A quantum dot of 14 unit cubes in two layers

Layer 1:
A B C · ·
D E F · ·

Layer 2:
· G H I ·
J K L M N

Layers are stacked along z, with x to the right and y up the page. Bound the lowest eigenvalue λ of the continuum −∇² in the union of A to N, with ψ = 0 on its surface. How much does λ rise when one cube is removed?

Bounds, including those on each rise, are rounded outwards (lower ones down, upper ones up). Gaps and rises come from the printed bounds.

Enlarging the dot lowers λ, so the enclosing 5×2×2 box gives λ ≥ π²(1/25 + 1/4 + 1/4) ≥ 5.329. The ball of the same volume 14, with a radius just under 1.4952, lies lower too (Faber–Krahn), so λ ≥ π²/1.4952² ≥ 4.414. Along a wall-to-wall chord of length ℓ, the kinetic energy is at least π²/ℓ² per unit probability. Summed over the axis-parallel chords through a point, 1/ℓ² is 1/25 + 1/4 + 1/4 = 27/50 in K and L; 1/9 + 1/4 + 1/4 = 11/18 in B, C, D, E, F, G and H; 1/25 + 1/4 + 1 = 129/100 in J and M; 1/9 + 1/4 + 1 = 49/36 in A and I; 1/25 + 1 + 1 = 51/25 in N. So λ ≥ 27π²/50 ≥ 5.329.

A plane section, which costs at least its own lowest level (certified separately), can replace two of the chords. Each cube then pays for its section and for the chord normal to it.

normal | sections and their lower bounds | a cheapest cube | λ ≥
x | BEGK, CFHL 4.93; ADJ 9.58; IM 12.33; N 19.73 | K: 4.93 + π²/25 | 5.32
y | DEFJKLMN 3.49; ABCGHI 4.49 | D: 3.49 + π²/4 | 5.95
z | GHIJKLMN 3.43; ABCDEF 3.56 | G: 3.43 + π²/4 | 5.89

The inscribed 2×2×2 box BCEFGHKL gives λ ≤ 3π²/4 ≤ 7.403. A better trial state mixes the normalized ground states of four boxes, each extended by zero: u₁ on BCEFGHKL (2×2×2, level 7.403), u₂ on ABCDEF (3×2×1, level 13.44), u₃ on DEFJKL (3×1×2, level 13.44) and u₄ on GHIKLM (3×2×1, level 13.44). Where they overlap, (∫uᵢuⱼ, ∫∇uᵢ·∇uⱼ) is (0.486, 2.94) for u₁u₂, u₁u₃ and u₁u₄; (0.360, 2.18) for u₂u₃; (0.219, 1.11) for u₃u₄. These are rounded to the safe side, and ψ = 10u₁ + u₂ + u₃ + u₄ has ∫ψ² ≥ 133.318 and ∫|∇ψ|² ≤ 963.6, so λ ≤ 7.228.

Hersch's method gives each shared face its own number p, and adds p∫ψ² over that face to the energy on one side and −p∫ψ² on the other, which changes nothing in total. Each cube then separates into intervals with these Robin coefficients at their ends (∞ at walls), and λ is at least the lowest cube's level. The table gives each interval's two coefficients and its ground state, with rounded constants and coordinates measured within the cube, and adds up the exact levels, each rounded down.

cube | x ends: ground state | y | z | level ≥
A | (∞, −2): sinh(1.92x) | (−0.9, ∞): sin(0.542(1−y)) | (∞, ∞): sin(πz) | −3.67 + 0.29 + 9.86 = 6.48
B | (2, 0): cos(1.08(1−x)) | (−0.1, ∞): sin(1.50(1−y)) | (∞, 0.4): sin(1.79z) | 1.15 + 2.26 + 3.20 = 6.61
C | (0, ∞): cos(πx/2) | (0, ∞): cos(πy/2) | (∞, −0.4): sin(1.26z) | 2.46 + 2.46 + 1.59 = 6.51
D | (∞, −1.4): sinh(1.14x) | (∞, 0.9): sin(1.99y) | (∞, 0.8): sin(1.96z) | −1.31 + 3.97 + 3.83 = 6.49
E | (1.4, 0.1): cos(1.03x − 0.94) | (∞, 0.1): sin(1.63y) | (∞, 0.2): sin(1.69z) | 1.06 + 2.66 + 2.85 = 6.57
F | (−0.1, ∞): sin(1.50(1−x)) | (∞, 0): sin(πy/2) | (∞, −0.3): sin(1.35z) | 2.26 + 2.46 + 1.82 = 6.54
G | (∞, 0.3): sin(1.74x) | (−0.3, ∞): sin(1.35(1−y)) | (−0.4, ∞): sin(1.26(1−z)) | 3.03 + 1.82 + 1.59 = 6.44
H | (−0.3, 2.4): sin(0.891(1−x) + 0.36) | (0, ∞): cos(πy/2) | (0.4, ∞): sin(1.79(1−z)) | 0.79 + 2.46 + 3.20 = 6.45
I | (−2.4, ∞): sinh(2.36(1−x)) | (−0.1, ∞): sin(1.50(1−y)) | (∞, ∞): sin(πz) | −5.56 + 2.26 + 9.86 = 6.56
J | (∞, −2): sinh(1.92x) | (∞, ∞): sin(πy) | (−0.8, ∞): sin(0.759(1−z)) | −3.67 + 9.86 + 0.57 = 6.76
K | (2, 0.2): sin(1.20x + 0.54) | (∞, 0.3): sin(1.74y) | (−0.2, ∞): sin(1.43(1−z)) | 1.43 + 3.03 + 2.05 = 6.51
L | (−0.2, 2.4): sin(0.982(1−x) + 0.39) | (∞, 0): sin(πy/2) | (0.3, ∞): sin(1.74(1−z)) | 0.96 + 2.46 + 3.03 = 6.45
M | (−2.4, 3.6): sinh(2.39(1−x) + 0.80) | (∞, 0.1): sin(1.63y) | (∞, ∞): sin(πz) | −5.73 + 2.66 + 9.86 = 6.79
N | (−3.6, ∞): sinh(3.59(1−x)) | (∞, ∞): sin(πy) | (∞, ∞): sin(πz) | −12.93 + 9.86 + 9.86 = 6.79

Hence λ ≥ 6.44, set by G, which beats the planes' 5.95. Subdividing tightens this. Each row below uses the optimal p on its grid for the lower bound, and Rayleigh–Ritz with piecewise triquadratic functions for the upper one. Graded parts grow as 1:3:5 from both ends.

parts per side | numbers p | functions | lower | upper | gap/upper | time
1 | 21 | 45 | 6.53 | 6.91 | 5.5% | 10 ms
2 equal | 252 | 595 | 6.62 | 6.82 | 2.9% | 50 ms
4 equal | 2352 | 5895 | 6.699 | 6.790 | 1.3% | 0.8 s
4 graded | 2352 | 5895 | 6.722 | 6.784 | 0.91% | 0.7 s
6 graded | 8316 | 21275 | 6.748 | 6.780 | 0.47% | 6.3 s

Removing a cube can only raise λ. The same method encloses the new level, here for seven of the cubes, favouring the well-occupied ones, beside the (uncertified) probability that each held before. Rises are measured from [6.748, 6.780].

removed | probability | lower | upper | rise
B | 13% | 9.34 | 9.58 | 37% to 42%
C | 9.9% | 8.79 | 9.05 | 29% to 35%
E | 15% | 9.44 | 9.68 | 39% to 44%
G | 11% | 9.37 | 9.64 | 38% to 43%
J | 0.6% | 6.928 | 6.978 | 2.1% to 3.5%
K | 14% | 9.52 | 9.80 | 40% to 46%
L | 12% | 8.85 | 9.11 | 30% to 36%